A rational local energy for a well with exponential walls

A particle on the line has H = −d²/dx² + V with V = 4e^(−2x) + (1/2)e^(−x) + 9e^x (ħ²/2m = 1). E₀ is its lowest energy. Bound E₀ by Barta's inequality, with a polynomial factor in the positive function, and by a trial state.

Bounds are rounded outwards (lower ones down, upper ones up). Gaps and percentages come from the rounded numbers as printed.

Put y = e^(−x) > 0, so that y′ = −y and V = 4y² + y/2 + 9/y.

If ψ > 0 and U = Hψ/ψ, the energy of any gψ is ∫ψ²(g′² + Ug²), so E₀ ≥ inf U.

Take ψ = φ = y² e^(−2y). Then
  ψ′/φ = 2y − 2
  ψ″/φ = 4y² − 10y + 4
  U = 21y/2 − 4 + 9/y
  y(U − 46/3) = 21y²/2 − 58y/3 + 9 = (21/2)(y − 58/63)² + 19/189 ≥ 0
so E₀ ≥ 46/3 > 15.33.

Take ψ = (1 − 3y/4 + 3y²/16)φ with φ = y^(11/4) e^(−2y). It is positive, as 3y²/16 − 3y/4 + 1 = (3/16)(y − 2)² + 1/4. Then
  ψ′/φ = 3y³/8 − 153y²/64 + 77y/16 − 11/4
  ψ″/φ = 3y⁴/4 − 111y³/16 + 5371y²/256 − 1507y/64 + 121/16
  U = (129y³/32 − 4443y²/256 + 1647y/64 − 229/16 + 9/y)/(1 − 3y/4 + 3y²/16)
  y(3y² − 12y + 16)(U − 259/16) = 129y⁴/2 − 1305y³/4 + 606y² − 488y + 144 = (y − 8/5)²[(129/2)(y − 799/860)² + 7069/34400] + (37/25)(y − 4/5)² ≥ 0
so E₀ ≥ 259/16 > 16.18.

Upper bound. The mean energy of any trial state is at least E₀. Take ψ = φ = y⁴ e^(−4y), so that ψ′/φ = 4y − 4. Averaging over the normalized φ², ⟨yⁿ⁺¹⟩/⟨yⁿ⟩ = (n + 8)/8, so ⟨1/y⟩ = 8/7, ⟨y⟩ = 1 and ⟨y²⟩ = 9/8. Then
  kinetic = ⟨16y² − 32y + 16⟩ = 18 − 32 + 16 = 2
  potential = ⟨4y² + y/2 + 9/y⟩ = 9/2 + 1/2 + 72/7 = 107/7
and E₀ ≤ 2 + 107/7 = 121/7 < 17.29.

So 16.18 ≤ E₀ ≤ 17.29, a gap of 30% of the zero-point energy (3.71). Numerically (uncertified) E₀ ≈ 17.208. On the same scale the lower bounds 15.33 and 16.18 miss it by 51% and 28%, and the upper by 2.2%.